Pairing of 69 active spin-½ atoms in shells of an isotropic three-dimensional trap: quasi-spin bounds

The model keeps six levels at ε = 0, 1, 2, 3, 4, 5 (in model units), with room for 1, 3, 6, 10, 15, 21 time-reversed pairs. Of the 69 spin-½ atoms, one in level 3 stays unpaired (seniority 1), and its fixed energy 2 is left out. With p_j pairs in level j, and S₊ = Σ S_j₊ creating a pair in any state,
H = 2 p₂ + 4 p₃ + 6 p₄ + 8 p₅ + 10 p₆ − G S₊S₋, G = 0.25.
Bound the lowest energy E in this sector.

Bounds are rounded outwards (lower ones down, upper ones up), and the terms that go into them to the safe side. Gaps come from the printed numbers, unless stated otherwise.

Blocking leaves Ω = 1, 3, 5, 10, 15, 21 places for 34 pairs. The levels are quasi-spins 1/2, 3/2, 5/2, 5, 15/2, 21/2, with S_j₊S_j₋ = p_j(Ω_j − p_j + 1). The Fermi sea p = (1, 3, 5, 10, 15, 0) gives E ≤ 206 − 0.25·(1·1 + 3·1 + 5·1 + 10·1 + 15·1) = 197.5. The total quasi-spin is ≤ 55/2, so its Casimir gives S₊S₋ ≤ 34·22 = 748 and E ≥ 206 − 0.25·748 = 19. The state φ that attains 748 fills each level to 34/55, and has energy (34/55)·416 − 187 ≤ 70.2.

Schur complement. The state φ draws 34 of 55 places without replacement, so its energy variance is (34·21/54)·[3512/55 − (416/55)²] ≤ 87.88. Orthogonal to φ the quasi-spin is ≤ 53/2, so S₊S₋ ≤ 33·21 and H ≥ 206 − 0.25·693 = 32.75. With φ's energy rounded down, the lower root of (70.16 − E)(32.75 − E) = 87.88 gives E ≥ 30.5.

Pair vibrations (RPA). Close the lowest five levels, with 34 pairs and energy 206. Let b = S_j₋/√Ω_j above and S_j₊/√Ω_j below. Then b†b is at most the number of excitations and [b, b†] ≤ 1, so Bogoliubov's sum of squares for true bosons, if stable, still bounds H from below. Give the bosons the coupling 0.024, and bound the other 0.226 of G by the Casimir. The modes solve
1/z + 3/(z − 2) + 5/(z − 4) + 10/(z − 6) + 15/(z − 8) + 21/(10 − z) = 1/0.024.
At z = 8.78 the left side is at most 0.114 + 0.443 + 1.047 + 3.598 + 19.231 + 17.214 < 1/0.024, so this chemical potential is stable, and the roots below that are ≤ 0.03, 2.07, 4.11, 6.25 and 8.78. Their shifts from the closed levels give the zero-point energy, so E ≥ 206 − (0.03 − 0) − (2.07 − 2) − (4.11 − 4) − (6.25 − 6) − (8.78 − 8) − 0.226·748 ≥ 35.7.

Two-level pieces. Write H as a sum of five pieces, each with one step of the spectrum and a share of G, so that E is at least the sum of their minima. With q pairs above level k, a piece is tridiagonal in q, for two quasi-spins that Perron–Frobenius makes maximal.
k | piece | quasi-spins | q | lowest ≥
1 | 2 q − 0.0025 S₊S₋ | 1/2, 27 | 33 to 34 | 64.18
2 | 2 q − 0.0275 S₊S₋ | 2, 51/2 | 30 to 34 | 40.92
3 | 2 q − 0.055 S₊S₋ | 9/2, 23 | 25 to 34 | 13.67
4 | 2 q − 0.08 S₊S₋ | 19/2, 18 | 15 to 34 | −17.94
5 | 2 q − 0.085 S₊S₋ | 17, 21/2 | 0 to 21 | −40.35
Piece 1 has diagonal (64.1825, 66.215) and off-diagonal −0.0025·(√714). Shifted by −64.18, its pivots are 0.00250, 0.25 > 0.
Piece 2 has diagonal (41.74, 43.9325, 46.235, 48.6475, 51.17) and off-diagonal −0.0275·(√2604, √3840, √3762, √2448). Shifted by −40.92, its pivots are 0.820, 0.611, 0.562, 2.66, 9.6 > 0.
Summing all five, E ≥ 60.48.

Barta. No off-diagonal element of H is positive, so E is at least the least local energy Hψ/ψ of any ψ > 0. With the amplitude Π x_j^p_j on each placement of the 34 pairs, Hψ/ψ = Σ 2ε_j p_j − G[34 + (Σ p_j/x_j)(Σ (Ω_j − p_j) x_j)]. For x = 1, 0.909, 0.814, 0.713, 0.626, 0.533, the five lowest of the 6,410 fillings p and the highest are
(1, 3, 5, 10, 0, 15): 236 − 0.25·(34 + 52.611·12.588) ≥ 61.93
(1, 3, 0, 9, 0, 21): 270 − 0.25·(34 + 56.323·14.173) ≥ 61.93
(1, 3, 1, 8, 0, 21): 268 − 0.25·(34 + 56.149·14.072) ≥ 61.96
(1, 3, 5, 10, 15, 0): 206 − 0.25·(34 + 48.43·11.193) ≥ 61.98
(1, 3, 2, 7, 0, 21): 266 − 0.25·(34 + 55.975·13.971) ≥ 61.99
(0, 0, 2, 10, 15, 7): 258 − 0.25·(34 + 53.5772·13.631) ≥ 66.92
So E ≥ 61.93.

The projected BCS state (S₁₊ + 0.89 S₂₊ + 0.78 S₃₊ + 0.68 S₄₊ + 0.59 S₅₊ + 0.51 S₆₊)³⁴|blocked⟩/34! has a squared norm of about 3.27, the t³⁴ coefficient of (1 + t) (1 + 0.7921 t)³ (1 + 0.6084 t)⁵ (1 + 0.4624 t)¹⁰ (1 + 0.3481 t)¹⁵ (1 + 0.2601 t)²¹. It has ⟨p⟩ ≈ 0.820, 2.35, 3.67, 6.76, 9.14, 11.3 and, from unrounded values, Σ 2ε_j⟨p_j⟩ ≤ 245.7163 and ⟨S₊S₋⟩ ≥ 726.3114, so E ≤ 245.7163 − 0.25·726.3114 ≤ 64.139. Barta's least and greatest local energies Hψ/ψ for a converged ψ > 0 (6,410 components, 0.2 s) give 64.135 ≤ E ≤ 64.136, with ⟨p⟩ ≈ 0.822, 2.35, 3.68, 6.78, 9.15, 11.2. That upper bound is a gain of 133.364 on the sea, of which this projected state misses 0.0022%.

The column G = 0.25 gives the gap from each lower bound above to 64.136, as a share of that gain. The other two use their own gains, and retuned, unrounded bounds.
method | G = 0.0625 | G = 0.25 | G = 1 | time
Casimir | 250% | 34% | 7.5% | <1 ms
Schur | 237% | 25% | 0.91% | <1 ms
bosons | 117% | 21% | 4.9% | 0.2 s
two-level pieces | 37% | 2.7% | 0.18% | 0.2 s
Barta | 36% | 1.7% | 0.096% | 80 ms